Positive kernels for the spin-3/2 chain with Ising couplings (3/4)^(r − 1) and a transverse field

Each site n ∈ ℤ has a spin Sₙ of length 3/2 (ħ = 1), and

H = Σₙ Σᵣ J(r) SˣₙSˣₙ₊ᵣ + Σₙ [−2.25 Sᶻₙ],

with J(r) = (3/4)^(r − 1) for every r ≥ 1. Bound the ground-state energy per site, e, with no cut-off on the range.

Bounds are rounded outwards (lower ones down, upper ones up), and each term of a lower bound is rounded down. Gaps and percentages come from the printed numbers.

For a block of ℓ adjacent spins with total spin T, let Q(ℓ) = (Tˣ)² ≥ 0. Summed over positions, it holds each pair at distance r < ℓ with weight 2(ℓ − r), and each (Sˣₙ)² with weight ℓ. Since J = 1, 3/4, 9/16, 27/64, 81/256, 243/1024, … is convex, the numbers a(ℓ) = [J(ℓ − 1) − 2J(ℓ) + J(ℓ + 1)]/2 are positive: a(4) = 9/512, a(5) = 27/2048, a(6) = 81/8192, a(7) ≈ 0.00742, …. Per site, the sum of a(ℓ)Q(ℓ) over ℓ ≥ 4 is ½G(0) (Sˣₙ)² + Σᵣ G(r) SˣₙSˣₙ₊ᵣ, where G equals J for r ≥ 3 and continues inwards along a straight line, G(2) = 45/64, G(1) = 27/32 and G(0) = 63/64. G is called a positive kernel because this operator is nonnegative. Odd blocks have half-integer spin and Q ≥ 1/4, so it is even at least (1/4)[a(5) + a(7) + …] ≥ 0.0075.

Taking that operator out of H leaves J − G = 5/32 at r = 1 and 3/64 at r = 2, the short-range terms, and the self-energy −(63/128) (Sˣₙ)². This is the sum of the translates of

K = (5/64) (Sˣ₁Sˣ₂ + Sˣ₂Sˣ₃) + (3/64) Sˣ₁Sˣ₃ − (3/4) (Sᶻ₁ + Sᶻ₂ + Sᶻ₃) − (21/128) [(Sˣ₁)² + (Sˣ₂)² + (Sˣ₃)²],

and so at least K's lowest level per site. The sectors of K begin at −3.7990 for even parity of the number of steps down from all spins up and −3.292 for odd. So e ≥ −3.799 + 0.0075 = −3.7915.

A matrix-product state of bond dimension 24, with blocks of over 49 spins bounded piecewise by Cauchy–Schwarz, gives e ≤ −3.520. It has ⟨Q(4)⟩ = 2.21, ⟨Q(5)⟩ = 2.55, ⟨Q(6)⟩ = 2.87, ⟨Q(7)⟩ = 3.19 and ⟨Q(12)⟩ = 4.76. Its Σ a(ℓ)[⟨Q(ℓ)⟩ − min Q(ℓ)] over 4 ≤ ℓ ≤ 49 is 0.216, which is 80% of the gap from −3.520 down to −3.7915.

Below, couplings that fit in a cluster are bounded by minimizing over density matrices with equal left and right marginals. The longer ones are each set to their least value, −2.25 J(r), or absorbed in a kernel that equals J at those distances. It is the straight line, or an optimized one that may hold any squares of weighted sums of 25 adjacent spins and reweight the odd blocks. A gap is the distance to −3.520 as a fraction of |e| ≈ 3.520.

spins | ΣJ beyond the cluster | bond by bond | gap | straight line | gap | optimized | gap | its time
3 | 2.3 | −8.751 | 149% | −3.791 | 7.7% | −3.734 | 6.1% | 0.08 s
4 | 1.7 | −7.460 | 112% | −3.738 | 6.2% | −3.689 | 4.8% | 2 s

Altogether −3.689 ≤ e ≤ −3.520. The lower bound comes from the table's optimized entry for four spins, by a separate certificate that is not printed. On four spins the optimized kernel leaves a gap of 0.169, 23 times smaller than the 3.940 from bounding far bonds one by one. The kernels there, and the uncertified means of SˣₙSˣₙ₊ᵣ, are:

r | J | straight-line G | optimized G | mean with the optimized G | in the trial state
0 | – | 0.84 | 0.67 | – | –
1 | 1.0 | 0.74 | 0.62 | −0.131 | −0.174
2 | 0.75 | 0.63 | 0.56 | −0.084 | −0.066
3 | 0.56 | 0.53 | 0.49 | −0.131 | −0.028